Weighted cluster bounds for the Hubbard model on the square bilayer at n = 2/3

Spin-½ electrons move on an infinite two-dimensional lattice with sites A and B in each cell. Each cell's bonds, with the far end's cell offset in brackets, are of two types:
  α: A–A(1,0), B–B(1,0), A–A(0,1), B–B(0,1), with t = 1
  β (between the layers): A–B, with t = 0.5
Each site has five bonds.

  H = −Σ_bonds t T_ij + Σ_sites U d_i,

with T_ij = Σ_σ (c†_iσ c_jσ + h.c.), n_i = n_i↑ + n_i↓ and d_i = n_i↑ n_i↓. Here U = 5. There are n = 2/3 electrons per site, or 4/3 per cell, and e is the ground-state energy per site. How well do clusters of 2 to 8 sites, and stars, bound e from below?

Bounds are rounded outwards (lower ones down, upper ones up), and levels are rounded down unless marked “about”. Unless stated otherwise, gaps and percentages come from the printed numbers.

Single bonds. Sharing each site's terms equally among its bonds writes H − μ Σ n_i, with μ = −2.8, as a sum of two-site operators h.
  α, 4 per cell: h = −T_12 + (d_1 + d_2) + 0.56(n_1 + n_2). Its covalent and even ionic singlets form [[1.12, −2], [−2, 2.12]]. With N = 0 to 4 electrons the lowest levels are 0, −0.44, 1.62 − 0.5√17 ≥ −0.4416, 1.68 and 4.24.
  β, 1 per cell: h = −0.5 T_12 + (d_1 + d_2) + 0.56(n_1 + n_2). Its covalent and even ionic singlets form [[1.12, −1], [−1, 2.12]]. The levels are 0, 0.06, 1.62 − 0.5√5 ≥ 0.5019, 2.18 and 4.24.
A cell has ⟨Σ n_i⟩ = 4/3, so e ≥ [4 × (−0.4416) + 0 − 2.8 × 4/3]/2 ≥ −2.7499.

Stars. Give each site its own terms, with μ = 0.5, and half of each of its bonds. Its neighbours then enter through a single orbital 2, with hopping ½√(Σt²).
  Σt² = 4 × 1² + 0.5², so h = −√1.0625 T_12 + 5 d_1 − 0.5 n_1, with lowest levels 0, −0.25 − 0.75√2 ≥ −1.3107, −1.9481, 1.75 − 1.75√2 ≥ −0.7249 and 4 for N = 0 to 4.
So e ≥ [2 × (−1.9481) + 0.5 × 4/3]/2 ≥ −1.6148.

Upper bounds come from trial states. Uncorrelated sites, filled at random so as to minimize just the on-site terms, have energy 0. A Hartree–Fock state in a tripled cell (local spins up to 0.14, hardly any net spin) gives e ≤ −0.9862. Separate strips holding 4/5 of the bonds, in matrix-product states of bond dimension 120, give e ≤ −0.9601. A gap is the distance from a lower bound to −0.9862, relative to the energy 0.9862 gained over the uncorrelated sites.

Anderson's clusters. Averaging a ground state over the lattice's symmetries keeps its energy and gives equivalent terms equal means. All sites are equivalent. So if a cluster operator h has the same total coefficient, for each type of term, as one cell of H − μ Σ n_i, then 2e − (4/3)μ = ⟨h⟩, which is at least the lowest level λ of h over all sectors of particle number and Sᶻ. Each bound has its own best μ, and a cluster's means refer to a mixture of the lowest states of h with the right density. The table gives the lower bound on e when each total is shared equally, and when the shares are optimized. Sites are named by position, so B10 is site B of cell (1,0).
row | sites | shape | bonds | largest sector | equal weights | optimized | gap | seconds
(a) | A00 B00 A01 | path | 1α 1β | 9 | −3.3009 | −2.5682 | 160% | <0.1
(b) | A00 B00 A01 B01 | 4-ring | 2α 2β | 36 | −2.4278 | −2.4278 | 146% | <0.1
(c) | A00 B00 A01 A10 | star | 2α 1β | 36 | −2.4818 | −2.2824 | 131% | 0.1
(d) | A00 B00 A01 A10 A11 | 4-ring, one dangling site | 4α 1β | 100 | −1.8792 | −1.8112 | 84% | 0.1
(e) | A00 A01 B01 A02 A11 | star | 3α 1β | 100 | −2.0395 | −1.8368 | 86% | 0.2
(f) | A00 B00 A01 B01 A10 A11 | two 4-rings | 5α 2β | 400 | −1.9833 | −1.7730 | 80% | 0.4
(g) | A01 A10 A11 B11 A12 A21 | star | 4α 1β | 400 | −1.7699 | −1.5883 | 61% | 0.3
(h) | A00 B00 A01 B01 A10 B10 A11 | three 4-rings | 6α 3β | 1225 | −1.9123 | −1.7387 | 76% | 1
(i) | A01 A02 A10 A11 B11 A12 A21 | 4-ring, three dangling sites | 6α 1β | 1225 | −1.8172 | −1.5834 | 61% | 2
(j) | A00 B00 A01 B01 A10 B10 A11 B11 | six 4-rings | 8α 4β | 4900 | −1.7009 | −1.7009 | 72% | 1
(k) | A00 A01 A02 A10 A11 B11 A12 A21 | two 4-rings, two dangling sites | 8α 1β | 4900 | −1.7336 | −1.5422 | 56% | 9
With equal weights (f), (h) and (i) each lose to some smaller cluster. Optimized, (g) with 6 sites beats every equal-weight row. At equal size, optimized (c) beats (b), (g) beats (f), (i) beats (h) and (k) beats (j) despite having fewer bonds.

Number the sites as listed, from 1. Row (a) has bonds α 13, β 12. Its optimized weights, at μ = −2.51, round to
  h = −4 T_13 − 0.5 T_12 + 6.05 d_1 − 0.89 d_2 + 4.84 d_3 + 2.33 n_1 + 0.49 n_2 + 2.2 n_3.
With 0, 1, 2, … electrons the lowest levels are about 0.00, −1.790, −1.790, −1.790, −1.15, 8.26, 20.04. The proved minimum gives e ≥ [−1.7899 − 2.51 × 4/3]/2 ≥ −2.5683. A separate certificate, not shown, has less rounded coefficients, and its own minimum over all particle numbers gives −2.5682.

Row (f) has bonds α 13 15 24 36 56, β 12 34. Its optimized weights, at μ = 0.57, round to
  h = −0.99 T_13 − 2.08(T_15 + T_36)/2 − 0.1 T_24 − 0.83 T_56 − 0.5(T_12 + T_34)/2 + 5.71(d_1 + d_3)/2 + 0.1(d_2 + d_4)/2 + 4.19(d_5 + d_6)/2 − 0.85(n_1 + n_3)/2 + 0.19(n_2 + n_4)/2 − 0.48(n_5 + n_6)/2.
The levels are about 0.00, −2.31, −4.18, −4.25, −4.307, −4.306, −4.25, −3.88, −3.50, −1.89, −0.12, 3.55, 7.72. The proved minimum gives e ≥ [−4.3067 + 0.57 × 4/3]/2 ≥ −1.7734. A separate certificate with less rounded coefficients gives −1.7730.

Row (g) has bonds α 13 23 35 36, β 34. Its optimized weights, at μ = 0.3, round to
  h = −4(T_13 + T_23 + T_35 + T_36)/4 − 0.5 T_34 + 2.62(d_1 + d_2 + d_5 + d_6)/4 + 7.38 d_3 − 0.31(n_1 + n_2 + n_5 + n_6)/4 − 0.29 n_3.
The levels are about 0.00, −2.25, −3.574, −3.574, −3.578, −3.577, −3.577, −3.48, −2.96, −2.43, −1.89, 1.11, 8.80. The proved minimum gives e ≥ [−3.5780 + 0.3 × 4/3]/2 = −1.5890. A separate certificate with less rounded coefficients gives −1.5883.

Row (i) has bonds α 12 14 26 34 46 47, β 45. In its certificate, at μ = 0.47, h is the sum over rows of the coefficient times the average of the operators.
operators | equal share | mean at equal shares (uncertified) | optimized coefficient, rounded
T_ij on α bonds, total −4:
  T_12, T_26 | 1/3 | 1.19 | −0.19
  T_14, T_46 | 1/3 | 0.61 | −2
  T_34, T_47 | 1/3 | 1.07 | −1.81
d_i, total 10:
  d_1, d_6 | 2/7 | 0.04 | 1.68
  d_2 | 1/7 | 0.10 | 0.34
  d_3, d_7 | 2/7 | 0.02 | 1.16
  d_4 | 1/7 | 0.14 | 6.82
  d_5 | 1/7 | 0.02 | 0
n_i, total −0.94:
  n_1, n_6 | 2/7 | 0.56 | −0.38
  n_2 | 1/7 | 0.79 | −0.07
  n_3, n_7 | 2/7 | 0.59 | −0.21
  n_4 | 1/7 | 0.84 | −0.29
  n_5 | 1/7 | 0.74 | 0.01
The terms that leave no choice add −0.5 T_45.
The levels are about 0.00, −2.19, −3.54, −3.69, −3.796, −3.794, −3.797, −3.786, −3.73, −3.43, −3.00, −2.47, −1.88, 1.00, 8.12. The proved minimum gives e ≥ [−3.7966 + 0.47 × 4/3]/2 ≥ −1.5850. A separate certificate with less rounded coefficients gives −1.5834. Equal weights let ⟨T_12⟩ exceed ⟨T_14⟩ by 0.58, and the optimum brings both to about 0.85.

Reweighting (i) gains 0.2338, or 28% of its gap at equal weights. By the unrounded bounds of separate runs, reweighting only d_i gives 38% of that gain, only T_ij gives 36% and only n_i gives 21%. Reweighting all but d_i gives 62%, all but T_ij gives 44% and all but n_i gives 95%.

The gap 0.5972 of (i) splits among the terms of H by the difference of their uncertified means:
term | coefficient per site | mean in the bound | in the best trial state | part of the gap
T_ij on α bonds | −2 | 0.847 | 0.683 | 0.328
T_ij on β bonds | −0.25 | 0.492 | 0.337 | 0.039
d_i | 5 | 0.047 | 0.093 | 0.230

Result: −1.5422 ≤ e ≤ −0.9862, a gap of 56%. The lower bound comes from row (k), by a separate certificate that is not shown.